Temple and Schur bounds for Fe₃ as a triangle

All 3 sites are Fe³⁺ (s = 5/2). H = Σ J Sᵢ·Sⱼ over 3 bonds (model values, cm⁻¹):
J = 36 on 1–3
J = 30 on 1–2
J = 8 on 2–3
Bound E(S), the lowest energy of total spin S, and find the ground state's spin.

Bounds are rounded outwards (lower ones down, upper ones up), and the squared elements w and the terms of Schur's sum are rounded up. Errors and differences come from the printed numbers.

With S(…) summing spins, H is H₀ = 8 S₂·S₃ + 30 S₁·S(2,3) plus V = 6 S₁·S₃. If S(2,3) has spin a, H₀ has Kambe's levels ε = −11 a(a+1) + 15 S(S+1) − 201.25. Also 6 S₁·S₃ ≥ −6×(5/2)×(5/2 + 1) = −52.5.

By Weyl, a sector's nth level is at least its nth ε − 52.5; ρ is this bound for n = 2. Its first Kambe state has ⟨H⟩ = η ≥ E, where each bond of V adds J × projection factors × the dot product of the groups it joins. V's squared elements w to other states follow from 6j symbols, and only nonzero ones are listed. Temple gives E ≥ η − Σw/(ρ − η) if η < ρ. The Schur complement gives E ≥ L if L < ρ and Σ w/(ε − 52.5 − L) ≤ η − L.

S = 5/2, 6 multiplets: a = 5 at ε = −400, 4 at −290, 3 at −202, 2 at −136, …
  η = −400 + 6×(1/2)×(−15) = −445, and ρ = −342.5.
  To a = 4 at −290: w = 6²×275/144 = 68.75
  Temple: E ≥ −445 − 68.75/102.5 ≥ −445.671.
  Schur: L = −445.667 works, as 68.75/103.167 ≤ 0.6664 ≤ 0.667.

S = 3/2, 4 multiplets: a = 4 at ε = −365, 3 at −277, 2 at −211, 1 at −167.
  η = −365 + 6×(1/2)×(−25/2) = −402.5, and ρ = −329.5.
  To a = 3 at −277: w = 6²×75/28 < 96.43
  Temple: E ≥ −402.5 − 96.43/73 ≥ −403.821.
  Schur: L = −403.798 works, as 96.43/74.298 ≤ 1.2979 ≤ 1.298.

Diagonalization certifies −445.55207 ≤ E(5/2) ≤ −445.55206. Errors from that upper end, relative to η − E ≈ −445 + 445.55206 = 0.55206, with Schur and Ritz keeping the lowest Kambe states exactly:
  Weyl: ≥ −452.5 (1259%)
  Temple: ≥ −445.671 (22%)
  1 state: ≥ −445.667 (21%), ≤ −445 (100%)
  2 states: ≥ −445.55285 (0.14%), ≤ −445.5476 (0.81%)
  3 states: ≥ −445.55208 (<0.01%), ≤ −445.55203 (<0.01%)
Second-order perturbation theory, −445 − 68.75/110 ≈ −445.625, is too low by 13% of η − E.

For other spins Weyl gives E(1/2) ≥ −374.5 from a = 3, E(7/2) ≥ −347.5 from a = 5, E(9/2) ≥ −212.5 from a = 5, and no less for the rest. So S = 5/2 is lowest, by between −403.798 + 445.55206 = 41.75406 and −402.5 + 445.55207 = 43.05207 cm⁻¹.